Delsarte–Yudin bounds for 37 axes on ℝP² with the dome-shaped repulsion max(0, 1 − (r/0.7)²)²

N = 37 undirected axes in ℝ³ act as classical particles. Two at an angle θ have the distance r = sin θ. The energy E sums max(0, 1 − (r/0.7)²)² over all 666 pairs, and E₀ is its minimum. Particles may coincide.

Bounds are rounded outwards (lower ones down, upper ones up). Gaps and the slack on the trial come from the printed bounds, and shares of the slack are rounded so that they add up.

Write max(0, 1 − (r/0.7)²)² as f(t), with t = cos²θ. The zonal polynomials of ℝP² are P₁ = (3t − 1)/2, P₂ = (35t² − 30t + 3)/8, P₃ = (231t³ − 315t² + 105t − 5)/16, P₄ = (6435t⁴ − 12012t³ + 6930t² − 1260t + 35)/128, P₅ = (46189t⁵ − 109395t⁴ + 90090t³ − 30030t² + 3465t − 63)/256, … By the addition theorem, each structure factor S_k = 1 + (2/37) Σ_pairs P_k(t) is a sum of squares. For h = Σ c_k P_k,
E = 684.5 c₀ − 18.5 h(1) + Σ_pairs (f − h) + 18.5 Σ_(k≥1) c_k S_k,
so E₀ ≥ 684.5 c₀ − 18.5 h(1) if h ≤ f and c₁, c₂, … ≥ 0. Numerically f = 0.0876 + 0.354 P₁ + 0.373 P₂ + 0.197 P₃ + 0.0210 P₄ − 0.0360 P₅ − 0.00888 P₆ + 0.0140 P₇ + … The negative P₅ term rules out h = f.

Linear programs find h, and interval arithmetic proves h ≤ f. The dual optimum (uncertified) gives a particle w partners at each contact point t, and its first negative S_k shows the least degree worth trying next. Up to degree 1 nothing beats h = 0 noticeably.
degree | t (w) with w ≥ 0.01 | f(t) | lower bound | next S_k ≤ −0.002 (k ≤ 30) | seconds
2 | 0 (15.9), 0.565 (20.1) | 0, 0.013 | 4.6 | S₃ = −9.7 | 0.05
3 | 0.095 (21.9), 0.634 (13.2), 1 (0.92) | 0, 0.064, 1 | 32.48 | S₄ = −3.5 | 0.06
4 | 0.081 (20.5), 0.585 (14), 1 (1.5) | 0, 0.023, 1 | 33.25 | S₆ = −2.1 | 0.09
6 | 0 (2.3), 0.097 (18.6), 0.593 (13.7), 1 (1.4) | 0, 0, 0.029, 1 | 33.52 | S₇ = −1.1 | 0.1
8 | 0.053 (11.9), 0.137 (9.2), 0.596 (13.5), 1 (1.4) | 0, 0, 0.031, 1 | 33.73 | S₁₂ = −0.024 | 0.1
12 | 0 (0.01), 0.054 (12), 0.138 (9.2), 0.596 (13.5), 1 (1.4) | 0, 0, 0, 0.031, 1 | 33.73 | S₂₀ = −1.0 | 0.1
20 | 0.049 (9.2), 0.085 (4.4), 0.143 (7.5), 0.596 (13.5), 1 (1.4) | 0, 0, 0, 0.031, 1 | 33.73 | – | 0.1

The best of 300 descents puts the particles on 16 sites, to within r = 0.02: 5 sites holding 3 and 11 sites holding 2. Between sites t runs from 0.021 to 0.675. Its S_k start 0.053, 0.018, 0.074, 0.38, 9.0, 1.0, 0.079. Its verified energy gives 33.73 ≤ E₀ ≤ 35.64. Random positions average 58.35, so the correlation energy (the amount that the upper bound saves) is 22.71. Relative to the correlation energy, the gap is 137% at degree 2, 14% at 3, 11% at 4, 9.3% at 6, 8.4% at 8, 8.4% at 12 and 8.4% at 20.

A short certificate is exactly
h = 0.0758 + 0.329 P₁ + 0.371 P₂ + 0.19 P₃ + 0.026 P₄ + 0.008 P₆,
with h ≤ f proved on 12 subintervals. It has h(1) = 0.9998 against f(1) = 1, so E₀ ≥ 33.38. Its slack on the trial is 2.26. From unrounded values, the S_k supply 46.2% of that, including S₁ (14.4%), S₂ (5.4%), S₃ (11.6%), S₄ (8.2%) and S₆ (6.6%). The table shares out the rest, assigning the trial's pairs to the nearest local minimum of f − h.
t | P₁, P₂, P₃, P₄, P₆ | f | h | pairs | share of slack
0 | −0.5, 0.375, −0.313, 0.273, 0.226 | 0 | −4×10⁻⁵ | 120 | 3.6%
0.092 | −0.362, 0.067, 0.136, −0.243, −0.175 | 0 | −0.0003 | 275 | 21.4%
0.593 | 0.39, −0.31, −0.333, 0.122, 0.001 | 0.0287 | 0.0287 | 245 | 28.6%
1 | 1, 1, 1, 1, 1 | 1.0000 | 0.9998 | 26 | 0.2%

The same h gives E₀ ≥ 0.0379N² − 0.4999N for every N.
N | lower | trial's sites × occupancy | upper
35 | 28.93 | 3×3 + 13×2 | 30.89
36 | 31.12 | 4×3 + 12×2 | 33.28
37 | 33.38 | 5×3 + 11×2 | 35.64
38 | 35.73 | 6×3 + 10×2 | 38.14
39 | 38.14 | 7×3 + 9×2 | 40.61

Must particles come close? If all pairs have r ≥ r₀, h ≤ f is only needed there, and degree 30 gives E ≥ 33.94 for r₀ = 0.05, E ≥ 34.70 for r₀ = 0.1 and E ≥ 37.29 for r₀ = 0.2. The last exceeds the upper bound, so every ground state has a pair with r < 0.2.